The best shape of cluster for the Hubbard model on the rectangular lattice at n = 3/8

Spin-½ electrons move on an infinite two-dimensional lattice. The bond vectors, in the lattice basis, are of two types:
  α (chains): (1,0), with t = 1
  β (between chains): (0,1), with t = 0.7
Each site has four bonds.

  H = −Σ_bonds t T_ij + Σ_sites U d_i,

with T_ij = Σ_σ (c†_iσ c_jσ + h.c.), n_i = n_i↑ + n_i↓ and d_i = n_i↑ n_i↓. Here U = 3. There are n = 3/8 electrons per site, and e is the ground-state energy per site.

Which of these clusters of seven sites gives the highest lower bound on e? Sites are named by position, so 10 is the site at (1,0).
  (a) 00 01 02 03 04 05 10
  (b) 00 01 02 03 04 10 14
  (c) 00 01 02 03 11 21 22
  (d) 02 11 12 20 21 30 40
  (e) 01 11 20 21 22 31 41
  (f) 01 02 10 11 12 21 31
  (g) 00 01 02 10 11 12 21
  (h) 01 02 10 11 12 21 22
  (i) 00 01 10 11 20 21 30

Bounds are rounded outwards (lower ones down, upper ones up). Gaps come from the printed numbers.

Averaging a ground state over the lattice's symmetries keeps its energy and gives equivalent terms equal means. So if a cluster operator h has the same total coefficient, for each type of term, as one cell of H − μ Σ n_i, then e − 0.375μ = ⟨h⟩, which is at least the lowest level λ of h over all sectors of particle number and Sᶻ. Each bound has its own best μ, and a cluster's means refer to a mixture of the lowest states of h with the right density. A cell has one α bond and one β bond, so with the sites numbered as listed, equal weights are:
cluster | bonds | shape | weight of a bond (α, β) | of a site
(a) | α 17, β 12 23 34 45 56 | path | 1, 1/5 | 1/7
(b) | α 16 57, β 12 23 34 45 | path | 1/2, 1/4 | 1/7
(c) | α 25 56, β 12 23 34 67 | tree | 1/2, 1/4 | 1/7
(d) | α 13 25 46 67, β 23 45 | path | 1/4, 1/2 | 1/7
(e) | α 12 24 46 67, β 34 45 | tree | 1/4, 1/2 | 1/7
(f) | α 14 25 46 67, β 12 34 45 | 4-ring, three dangling sites | 1/4, 1/3 | 1/7
(g) | α 14 25 36 57, β 12 23 45 56 | two 4-rings, one dangling site | 1/4, 1/4 | 1/7
(h) | α 14 25 46 57, β 12 34 45 67 | two 4-rings, one dangling site | 1/4, 1/4 | 1/7
(i) | α 13 24 35 46 57, β 12 34 56 | two 4-rings, one dangling site | 1/5, 1/3 | 1/7

Upper bounds come from trial states. Uncorrelated sites, filled at random so as to minimize just the on-site terms, have energy 0. A Hartree–Fock state with no appreciable local spins and about equal densities on all sites gives e ≤ −0.8356. Separate strips holding 7/8 of the bonds, in matrix-product states of bond dimension 50, give e ≤ −0.7895. A gap is the distance from a lower bound to −0.8356, relative to the energy 0.8356 gained over the uncorrelated sites.

Each bound is at its best μ. N lists the particle numbers in one optimal mixture, with uncertified probabilities.
cluster | equal weights | optimized weights | gap | N | seconds
(a) | −1.9729 | −1.1970 | 43% | 2 (0.375), 3 (0.625) | 2
(b) | −1.3124 | −1.1883 | 42% | 2 (0.375), 3 (0.625) | 1
(c) | −1.4902 | −1.1399 | 36% | 2 (0.375), 3 (0.625) | 2
(d) | −1.2431 | −1.1580 | 39% | 2 (0.375), 3 (0.625) | 1
(e) | −1.3001 | −1.1205 | 34% | 2 (0.375), 3 (0.625) | 0.9
(f) | −1.2124 | −1.0994 | 32% | 2 (0.375), 3 (0.625) | 1
(g) | −1.1384 | −1.0761 | 29% | 2 (0.375), 3 (0.625) | 1
(h) | −1.1270 | −1.0566 | 26% | 2 (0.375), 3 (0.625) | 1
(i) | −1.1459 | −1.1028 | 32% | 2 (0.375), 3 (0.625) | 2

Cluster (h) is best either way. Reweighting helps (a) most, by 0.7759.

The weights of (a), at μ = −2.76, round to
  h = −T_17 − 0.19 T_12 − 0.18 T_23 − 0.15 T_34 − 0.12 T_45 − 0.06 T_56 + 0.68 d_1 + 0.79 d_2 + 0.54 d_3 + 0.42 d_4 + 0.28 d_5 + 0.04 d_6 + 0.25 d_7 + 1.08 n_1 + 0.22 n_2 + 0.21 n_3 + 0.17 n_4 + 0.11 n_5 + 0.04 n_6 + 0.93 n_7.
With 0, 1, 2, … electrons the lowest levels are about 0.00, −0.11, −0.161, −0.162, −0.139, −0.05, 0.08, 0.31, 0.63, 1.11, 1.74, 2.63, 3.74, 5.99, 8.52. The proved minimum gives e ≥ −0.1624 − 2.76 × 0.375 = −1.1974. A separate certificate, not shown, has less rounded coefficients, and its own minimum over all particle numbers gives −1.1970.

The weights of (g), at μ = −1.47, round to
  h = −0.07(T_14 + T_36)/2 − 0.56 T_25 − 0.37 T_57 − 0.35(T_12 + T_23)/2 − 0.35(T_45 + T_56)/2 + 0.2(d_1 + d_3)/2 + 0.86 d_2 + 0.25(d_4 + d_6)/2 + 1.36 d_5 + 0.33 d_7 + 0.05(n_1 + n_3)/2 + 0.48 n_2 + 0.05(n_4 + n_6)/2 + 0.79 n_5 + 0.1 n_7.
The levels are about 0.00, −0.30, −0.525, −0.525, −0.523, −0.488, −0.44, −0.31, −0.17, −0.005, 0.21, 0.76, 1.53, 3.43, 5.94. The proved minimum gives e ≥ −0.5250 − 1.47 × 0.375 ≥ −1.0763. A separate certificate with less rounded coefficients gives −1.0761.

For (h), at μ = −1.22, h is the sum over rows of the coefficient times the average of the operators.
operators | equal share | mean at equal shares (uncertified) | optimized coefficient, rounded
T_ij on α bonds, total −1:
  T_14, T_46 | 1/2 | 0.84 | −0.54
  T_25, T_57 | 1/2 | 0.84 | −0.46
T_ij on β bonds, total −0.7:
  T_12, T_67 | 1/2 | 0.40 | −0.24
  T_34 | 1/4 | 0.61 | −0.21
  T_45 | 1/4 | 0.65 | −0.25
d_i, total 3:
  d_1, d_6 | 2/7 | 0.01 | 0.7
  d_2, d_7 | 2/7 | 0.01 | 0.54
  d_3 | 1/7 | 0.002 | 0.03
  d_4 | 1/7 | 0.07 | 1.04
  d_5 | 1/7 | 0.05 | 0.69
n_i, total 1.22:
  n_1, n_6 | 2/7 | 0.30 | 0.16
  n_2, n_7 | 2/7 | 0.33 | 0.19
  n_3 | 1/7 | 0.20 | 0.07
  n_4 | 1/7 | 0.62 | 0.49
  n_5 | 1/7 | 0.55 | 0.31
The levels are about 0.00, −0.33, −0.598, −0.600, −0.595, −0.557, −0.48, −0.29, −0.05, 0.37, 0.85, 1.51, 2.33, 3.68, 5.44. The proved minimum gives e ≥ −0.6005 − 1.22 × 0.375 = −1.0580. A separate certificate with less rounded coefficients gives −1.0566. Equal weights let ⟨n_4⟩ exceed ⟨n_3⟩ by 0.42, and the optimum brings both to about 0.38.

The gap 0.2210 of (h) splits among the terms of H by the difference of their uncertified means:
term | coefficient per site | mean in the bound | in the best trial state | part of the gap
T_ij on α bonds | −1 | 0.6977 | 0.5871 | 0.111
T_ij on β bonds | −0.7 | 0.5878 | 0.5057 | 0.057
d_i | 3 | 0.0175 | 0.0352 | 0.053

Two shapes can share H, each adding its own λ. Pairing (h) with (i) gives −1.0565, and pairing it with (a), (b), (c), (d), (e), (f) or (g) gains nothing at this precision.

Result: −1.0565 ≤ e ≤ −0.8356, a gap of 26%. The lower bound comes from pairing (h) with (i), by a separate certificate that is not shown.

With U tripled, the optimized bounds become (a) −1.1655, (b) −1.1524, (c) −1.0799, (d) −1.0988, (e) −1.0519, (f) −1.0332, (g) −1.0106, (h) −0.9923 and (i) −1.0358, so the lead is unchanged.